18 free fermions in a floor plan of twelve rectangles

· A · · ·
· B C D ·
· E F G H
I J K · ·
· · L · ·

The lettered columns are 1, 2, 1, 1 and 1 wide, and the rows, from the top, 2, 1, 3, 2 and 2 high. Spinless fermions fill the lowest 18 levels λₙ of the continuum −∇² in their union, which has hard walls. Bound each level and the total energy. Is Weyl's two-term formula a bound?

Bounds are rounded outwards (lower ones down, upper ones up). Gaps and percentages come from the printed numbers.

With area 33, the Li–Yau bound on the sum is 2π×18²/33 ≥ 61.68. Cutting the region into rectangles, and freeing each side that isn't entirely wall, lowers every level. A rectangle's levels are π² times the sum of (half-waves/length)² along x and y:

piece | size | hard on | levels/π²
A | 2×2 | left, right, top | (1/2)² + (1/4)² = 5/16; too high: (1/2)² + (3/4)² = 13/16
BCEF | 3×4 | left | (1/6)² + 0 = 1/36; (1/6)² + (1/4)² = 13/144; (1/2)² + 0 = 1/4; (1/6)² + (1/2)² = 5/18; (1/2)² + (1/4)² = 5/16; (1/2)² + (1/2)² = 1/2; (1/6)² + (3/4)² = 85/144; (5/6)² + 0 = 25/36; too high: (5/6)² + (1/4)² = 109/144
D | 1×1 | right, top | (1/2)² + (1/2)² = 1/2; too high: (1/2)² + (3/2)² = 5/2
GH | 2×3 | right, bottom | (1/4)² + (1/6)² = 13/144; (1/4)² + (1/2)² = 5/16; (3/4)² + (1/6)² = 85/144; too high: (1/4)² + (5/6)² = 109/144
IJ | 3×2 | left, bottom | (1/6)² + (1/4)² = 13/144; (1/2)² + (1/4)² = 5/16; (1/6)² + (3/4)² = 85/144; too high: (5/6)² + (1/4)² = 109/144
K | 1×2 | right | (1/2)² + 0 = 1/4; (1/2)² + (1/2)² = 1/2; too high: (1/2)² + 1 = 5/4
L | 1×2 | left, right, bottom | too high: 1 + (1/4)² = 17/16

Hard partitions raise every level:

piece | size | levels/π²
AB | 2×3 | (1/2)² + (1/3)² = 13/36; (1/2)² + (2/3)² = 25/36; 1 + (1/3)² = 10/9; too high: (1/2)² + 1 = 5/4
CD | 2×1 | too high: (1/2)² + 1 = 5/4
EFGH | 5×3 | (1/5)² + (1/3)² = 34/225; (2/5)² + (1/3)² = 61/225; (3/5)² + (1/3)² = 106/225; (1/5)² + (2/3)² = 109/225; (2/5)² + (2/3)² = 136/225; (4/5)² + (1/3)² = 169/225; (3/5)² + (2/3)² = 181/225; (1/5)² + 1 = 26/25; (4/5)² + (2/3)² = 244/225; 1 + (1/3)² = 10/9; (2/5)² + 1 = 29/25; too high: (3/5)² + 1 = 34/25
IJK | 4×2 | (1/4)² + (1/2)² = 5/16; (1/2)² + (1/2)² = 1/2; (3/4)² + (1/2)² = 13/16; (1/4)² + 1 = 17/16; too high: (1/2)² + 1 = 5/4
L | 1×2 | too high: 1 + (1/2)² = 5/4

Crouzeix–Raviart levels μₙ on triangles of diameter at most h give 1/λₙ ≤ 1/μₙ + (0.1893h)² (Liu). This proves λ₂₂ ≥ 11.1, which lets the Lehmann–Goerisch method turn 21 piecewise polynomial Ritz functions into lower bounds. Level by level, there are four lower bounds and two upper ones:

n | ≥ cut | ≥ enclosing 6×10 box | ≥ Liu | ≥ Lehmann | ≤ Ritz | ≤ partitioned
1 | 0.274 | 0.372 | 0.872 | 0.8786 | 0.8787 | 1.492
2 | 0.891 | 0.668 | 1.684 | 1.6975 | 1.6976 | 2.676
3 | 0.891 | 1.162 | 2.153 | 2.1686 | 2.1687 | 3.085
4 | 0.891 | 1.195 | 2.805 | 2.8296 | 2.8297 | 3.565
5 | 2.467 | 1.491 | 3.355 | 3.3837 | 3.3838 | 4.650
6 | 2.467 | 1.853 | 3.897 | 3.9382 | 3.9383 | 4.782
7 | 2.741 | 1.984 | 4.283 | 4.3261 | 4.3262 | 4.935
8 | 3.084 | 2.566 | 4.469 | 4.5161 | 4.5162 | 5.966
9 | 3.084 | 2.675 | 5.062 | 5.1265 | 5.1267 | 6.854
10 | 3.084 | 2.741 | 6.063 | 6.1403 | 6.1405 | 7.414
11 | 3.084 | 2.862 | 6.365 | 6.4614 | 6.4616 | 7.940
12 | 4.934 | 3.355 | 6.789 | 6.8857 | 6.8859 | 8.020
13 | 4.934 | 3.564 | 6.913 | 7.0247 | 7.0249 | 10.265
14 | 4.934 | 3.827 | 7.646 | 7.7689 | 7.7692 | 10.487
15 | 5.825 | 4.046 | 8.204 | 8.3412 | 8.3418 | 10.704
16 | 5.825 | 4.485 | 8.704 | 8.8978 | 8.8984 | 10.967
17 | 5.825 | 4.649 | 9.097 | 9.2919 | 9.2930 | 10.967
18 | 6.853 | 4.781 | 9.774 | 9.9948 | 10.0000 | 11.449

Below, bracketing sums the cut and partitioned columns, and the finer Liu row and the last row sum theirs. The other rows are separate runs. Rows with a polynomial degree use Lehmann–Goerisch and Ritz, on meshes that are plain or graded towards the re-entrant corners. Liu's totals are compared with the last upper bound.

method | size | total ≥ | total ≤ | gap/upper | time
bracketing | 7 and 5 pieces | 62 | 127 | 51% | –
Liu, h = 0.79 | 462 edges | 81.24 | – | 19% | 70 ms
Liu, h = 0.20 | 7752 edges | 98.13 | – | 1.6% | 1.4 s
degree 2 | 135 functions | no bound, as Ritz value 21 is 12.08 | 106.0 | – | 10 ms
degree 3 | 325 functions | 91.3 | 100.4 | 9.1% | 40 ms
degree 3, graded | 835 functions | 95.3 | 100.1 | 4.8% | 90 ms
degree 5, graded | 3851 functions | 99.6716 | 99.6812 | 0.0096% | 0.4 s

With perimeter 32, Weyl's (33λ − 32√λ)/(4π) = n − 1/2 gives 1.29, 1.91, 2.48, 3.02, 3.54, 4.04, 4.54, 5.03, 5.51, 5.99, 6.46, 6.93, 7.40, 7.86, 8.32, 8.77, 9.23, 9.68. It is over 0.6% too high for n = 1, 2, 3, 4, 5, 6, 7, 8, 9, 12, 13 and 14 and over 0.6% too low for n = 10, 16, 17 and 18, so it bounds the levels from neither side. Its total is 102.